Temple's inequality for the Bose–Hubbard model on two tetrahedra that share a corner

The bonds ⟨ij⟩ are 1–2, 1–3, 1–4, 2–3, 2–4, 3–4, 4–5, 4–6, 4–7, 5–6, 5–7, 6–7. N bosons have H = −Σ t(bᵢ†bⱼ + bⱼ†bᵢ) + Σ U nᵢ(nᵢ − 1)/2. Enclose the lowest eigenvalue E₀ for
  (a) N = 3; t = 1; U = 8
  (b) N = 3; t = 1; U = 12

Bounds on energies and overlaps are rounded outwards (lower ones down, upper ones up). Percentages come from the rounded numbers as printed.

(a) Use the symmetric wavefunction ψ of the N positions, labelled by the sites' occupations. A hop from a site with n bosons then carries a factor n. No off-diagonal element is positive, so by Perron–Frobenius some ground state is nonnegative and has every symmetry. Up to the site permutations (1 5 2 6 3 7) and (1 2), the amplitudes (with their weights) are ψ₁ on 3000000 (6), ψ₂ on 2100000 (36), ψ₃ on 2001000 (18), ψ₄ on 2000100 (54), ψ₅ on 1110000 (12), ψ₆ on 1101000 (36), ψ₇ on 1100100 (108), ψ₈ on 1002000 (18), ψ₉ on 1001100 (54), ψ₁₀ on 0003000 (1). The weight w counts the configurations that share an amplitude, times N!/Π nᵢ!. H is symmetric for the squared norm Σ wψ², and ⟨H⟩ = Σ wψ(Hψ)/Σ wψ². On the amplitudes, H acts as
  (Hψ)₁ = 24ψ₁ − 6ψ₂ − 3ψ₃
  (Hψ)₂ = −ψ₁ + 5ψ₂ − ψ₃ − 2ψ₅ − 2ψ₆
  (Hψ)₃ = −ψ₁ − 2ψ₂ + 8ψ₃ − 3ψ₄ − 4ψ₆ − 2ψ₈
  (Hψ)₄ = −ψ₃ + 6ψ₄ − 4ψ₇ − 2ψ₉
  (Hψ)₅ = −6ψ₂ − 3ψ₆
  (Hψ)₆ = −2ψ₂ − 2ψ₃ − ψ₅ − 2ψ₆ − 3ψ₇ − 2ψ₈
  (Hψ)₇ = −2ψ₄ − ψ₆ − 4ψ₇ − 2ψ₉
  (Hψ)₈ = −2ψ₃ − 4ψ₆ + 6ψ₈ − 6ψ₉ − ψ₁₀
  (Hψ)₉ = −2ψ₄ − 4ψ₇ − 2ψ₈ − 4ψ₉
  (Hψ)₁₀ = −18ψ₈ + 24ψ₁₀

Delete row and column 7. What is left maps (1, 2, 3, 2, 4, 5, 5, 5, 3) to (3, −12, −17, −1, −27, −34, −29, −34, −18), so none of its levels is below the smallest entry-by-entry ratio of the second vector to the first (Barta). By interlacing, the second level of these equations is at least β = −34/5. Then ⟨(H − E₀)(H − β)⟩ ≥ 0 gives E₀ ≥ ⟨H⟩ − σ²/(β − ⟨H⟩), for a state of variance σ² with ⟨H⟩ < β (Temple), while E₀ ≤ ⟨H⟩.

ψ = (0, 1, 1, 1, 1, 2, 2, 2, 3, 1) has Hψ = (−9, −2, −9, −9, −12, −19, −18, −17, −26, −12), and
  ⟨ψ|ψ⟩ = 36 + 18 + 54 + 12 + 144 + 432 + 72 + 486 + 1 = 1255
  ⟨ψ|Hψ⟩ = −72 − 162 − 486 − 144 − 1368 − 3888 − 612 − 4212 − 12 = −10956
  ⟨Hψ|Hψ⟩ = 486 + 144 + 1458 + 4374 + 1728 + 12996 + 34992 + 5202 + 36504 + 144 = 98028
So ⟨H⟩ = −10956/1255 ≤ −8.7298 and σ² = 98028/1255 − (10956/1255)² ≈ 1.8991. In terms of the three sums, Temple's bound is (β⟨ψ|Hψ⟩ − ⟨Hψ|Hψ⟩)/(β⟨ψ|ψ⟩ − ⟨ψ|Hψ⟩), so E₀ ≥ [−(34/5)·(−10956) − 98028]/[−(34/5)·1255 + 10956] ≥ −9.7140.

ψ = (1, 3, 5, 5, 5, 10, 10, 9, 14, 5) has Hψ = (−9, −21, −40, −43, −48, −89, −88, −85, −124, −42), and
  ⟨ψ|ψ⟩ = 6 + 324 + 450 + 1350 + 300 + 3600 + 10800 + 1458 + 10584 + 25 = 28897
  ⟨ψ|Hψ⟩ = −54 − 2268 − 3600 − 11610 − 2880 − 32040 − 95040 − 13770 − 93744 − 210 = −255216
  ⟨Hψ|Hψ⟩ = 486 + 15876 + 28800 + 99846 + 27648 + 285156 + 836352 + 130050 + 830304 + 1764 = 2256282
So ⟨H⟩ = −255216/28897 ≤ −8.8319 and σ² = 2256282/28897 − (255216/28897)² ≈ 0.0773. Then E₀ ≥ [−(34/5)·(−255216) − 2256282]/[−(34/5)·28897 + 255216] ≥ −8.8700. This state's squared overlap with the ground state is at least (β − ⟨H⟩)/(β − E₀) (Eckart), and so by the lower bound at least 0.981.

Hence −8.8700 ≤ E₀ ≤ −8.8319, a gap of 0.43% of the trial energy's depth below the best unsymmetrized configuration (at 0). Numerically (uncertified) E₀ ≈ −8.8373, so the lower bound has 86% of the slack.

(b) Now
  (Hψ)₁ = 36ψ₁ − 6ψ₂ − 3ψ₃
  (Hψ)₂ = −ψ₁ + 9ψ₂ − ψ₃ − 2ψ₅ − 2ψ₆
  (Hψ)₃ = −ψ₁ − 2ψ₂ + 12ψ₃ − 3ψ₄ − 4ψ₆ − 2ψ₈
  (Hψ)₄ = −ψ₃ + 10ψ₄ − 4ψ₇ − 2ψ₉
  (Hψ)₅ = −6ψ₂ − 3ψ₆
  (Hψ)₆ = −2ψ₂ − 2ψ₃ − ψ₅ − 2ψ₆ − 3ψ₇ − 2ψ₈
  (Hψ)₇ = −2ψ₄ − ψ₆ − 4ψ₇ − 2ψ₉
  (Hψ)₈ = −2ψ₃ − 4ψ₆ + 10ψ₈ − 6ψ₉ − ψ₁₀
  (Hψ)₉ = −2ψ₄ − 4ψ₇ − 2ψ₈ − 4ψ₉
  (Hψ)₁₀ = −18ψ₈ + 36ψ₁₀

Delete row and column 7. What is left maps (1, 2, 2, 1, 5, 5, 4, 5, 2) to (18, −5, −12, −2, −27, −31, −16, −30, 0), so β = −31/5.

ψ = (0, 1, 1, 1, 1, 3, 3, 2, 4, 1) has Hψ = (−9, 0, −9, −11, −15, −24, −25, −19, −34, 0), and
  ⟨ψ|ψ⟩ = 36 + 18 + 54 + 12 + 324 + 972 + 72 + 864 + 1 = 2353
  ⟨ψ|Hψ⟩ = −162 − 594 − 180 − 2592 − 8100 − 684 − 7344 = −19656
  ⟨Hψ|Hψ⟩ = 486 + 1458 + 6534 + 2700 + 20736 + 67500 + 6498 + 62424 = 168336
So ⟨H⟩ = −19656/2353 = −1512/181 ≤ −8.3535 and σ² = 168336/2353 − (19656/2353)² ≈ 1.7585. Then E₀ ≥ [−(31/5)·(−19656) − 168336]/[−(31/5)·2353 + 19656] ≥ −9.1702.

ψ = (0, 2, 3, 4, 5, 9, 10, 7, 14, 3) has Hψ = (−21, −13, −30, −31, −39, −77, −85, −59, −118, −18), and
  ⟨ψ|ψ⟩ = 144 + 162 + 864 + 300 + 2916 + 10800 + 882 + 10584 + 9 = 26661
  ⟨ψ|Hψ⟩ = −936 − 1620 − 6696 − 2340 − 24948 − 91800 − 7434 − 89208 − 54 = −225036
  ⟨Hψ|Hψ⟩ = 2646 + 6084 + 16200 + 51894 + 18252 + 213444 + 780300 + 62658 + 751896 + 324 = 1903698
So ⟨H⟩ = −225036/26661 ≤ −8.4406 and σ² = 1903698/26661 − (225036/26661)² ≈ 0.1594. Then E₀ ≥ [−(31/5)·(−225036) − 1903698]/[−(31/5)·26661 + 225036] ≥ −8.5118. This state's squared overlap with the ground state is at least 0.969.

Hence −8.5118 ≤ E₀ ≤ −8.4406, a gap of 0.84% of the trial energy's depth below the best unsymmetrized configuration (at 0). Numerically E₀ ≈ −8.4466, so the lower bound has 92% of the slack.